Six strictly correlated dipoles in a row of three model atoms

On a continuous line, the density ρ is a sum of normalized peaks, with weights 2.5 for exp(−2|x|), 1.5 for exp(−|x − 4|) and 2 for exp(−|x − 9|). Pairs at distance d repel with w = 1/d³. V is the least mean repulsion of any plan, a joint distribution of the six positions with density ρ.

Bounds on the repulsion are rounded outwards (lower ones down, upper ones up). Gaps come from the printed numbers.

Let N(x) be the mean number to the left of x. For falling, convex w, Seidl's plan is optimal (Colombo, De Pascale and Di Marino): draw t uniformly from (0, 1), and put the dipoles where N(x) = t, t + 1, t + 2, t + 3, t + 4 and t + 5. It keeps the count in every interval as steady as whole numbers allow. Here the dipoles' territories meet at x = −0.12, 0.44, 3.59, 6.36 and 9.01.

To bound its energy, cut t into K equal slices. Since w is convex, a pair's mean repulsion in a slice is at least w at its mean distance (Jensen), and at most the chord of w there, drawn across all distances that the positions' ranges allow (w at the least, if they are unbounded). For K = 5, with the chords from unrounded positions:
t | ranges of the positions | mean positions | repulsion ≥ | ≤
0 to 0.2 | −∞ to −0.93, −0.12 to −0.03, 0.44 to 0.67, 3.59 to 3.92, 6.36 to 7.50, 9.01 to 9.23 | −1.4438, −0.0705, 0.5451, 3.7644, 6.9820, 9.1125 | 5.00 | 8.86
0.2 to 0.4 | −0.93 to −0.58, −0.03 to 0.06, 0.67 to 1.09, 3.92 to 4.21, 7.50 to 8.11, 9.23 to 9.52 | −0.735, 0.015, 0.854, 4.062, 7.834, 9.365 | 4.68 | 7.30
0.4 to 0.6 | −0.58 to −0.37, 0.06 to 0.16, 1.09 to 2.14, 4.21 to 4.60, 8.11 to 8.50, 9.52 to 9.92 | −0.470, 0.105, 1.542, 4.392, 8.320, 9.705 | 6.19 | 9.38
0.6 to 0.8 | −0.37 to −0.23, 0.16 to 0.28, 2.14 to 3.08, 4.60 to 5.21, 8.50 to 8.78, 9.92 to 10.61 | −0.2990, 0.2138, 2.6678, 4.8784, 8.6503, 10.2282 | 7.92 | 11.64
0.8 to 1 | −0.23 to −0.12, 0.28 to 0.44, 3.08 to 3.59, 5.21 to 6.36, 8.78 to 9.01, 10.61 to ∞ | −0.1718, 0.3529, 3.3560, 5.7304, 8.8988, 11.6145 | 7.16 | 10.63

Averaging over the slices, with the last upper bound standing for V in gap/V:
K | V ≥ | V ≤ | gap/V | time
1 | 2.94 | no bound | – | 0.02 s
2 | 5.31 | 50.10 | 702% | 0.03 s
5 | 6.190 | 9.562 | 53% | 0.05 s
20 | 6.366 | 6.556 | 3.0% | 0.1 s
100 | 6.3778 | 6.3856 | 0.12% | 0.8 s
500 | 6.37833 | 6.37867 | 0.0053% | 4 s

The dual certificate is the Kantorovich potential u, whose slope at x is the leftward force from the other dipoles when one is at x. With u(−∞) = 0, uncertified and from unrounded positions:
x | ρ | N(x) | the others | u′ | u
−2 | 0.048 | 0.025 | −0.1, 0.5, 3.6, 6.5, 9.0 | 0.32 | 0.22
−1 | 0.34 | 0.174 | 0.0, 0.6, 3.9, 7.4, 9.2 | 3.92 | 1.51
0 | 2.5 | 1.264 | −0.8, 0.8, 4.0, 7.7, 9.3 | 0.69 | 23.85
1 | 0.38 | 2.369 | −0.6, 0.0, 4.2, 8.0, 9.5 | −3.99 | 1.64
2 | 0.15 | 2.580 | −0.4, 0.1, 4.6, 8.5, 9.9 | −0.27 | 0.35
3 | 0.28 | 2.775 | −0.2, 0.3, 5.1, 8.8, 10.5 | 0.07 | 0.29
4 | 0.76 | 3.256 | −0.8, 0.0, 0.8, 7.7, 9.3 | −0.02 | 0.32
5 | 0.29 | 3.742 | −0.3, 0.2, 2.9, 8.7, 10.4 | −0.14 | 0.25
6 | 0.15 | 3.948 | −0.1, 0.4, 3.5, 9.0, 12.0 | −0.04 | 0.15
7 | 0.17 | 4.098 | −1.3, −0.1, 0.5, 3.8, 9.1 | 0.12 | 0.18
8 | 0.38 | 4.354 | −0.6, 0.0, 1.0, 4.1, 9.4 | 0.68 | 0.53
9 | 1.0 | 4.995 | −0.1, 0.4, 3.6, 6.3, 14.3 | −0.06 | 1.08
10 | 0.37 | 5.630 | −0.4, 0.2, 2.3, 4.7, 8.6 | −0.69 | 0.48
11 | 0.14 | 5.864 | −0.2, 0.3, 3.3, 5.5, 8.9 | −0.15 | 0.12
12 | 0.050 | 5.950 | −0.1, 0.4, 3.5, 6.0, 9.0 | −0.04 | 0.04
13 | 0.018 | 5.982 | −0.1, 0.4, 3.6, 6.2, 9.0 | −0.01 | 0.02

Moving the peaks, with their shapes fixed (K = 200):
centres | V ≥ | V ≤
0, 2, 4.5 | 9.7919 | 9.7944
0, 3, 6.75 | 7.1677 | 7.1699
0, 6, 13.5 | 5.9940 | 5.9961
0, 8, 18 | 5.9341 | 5.9362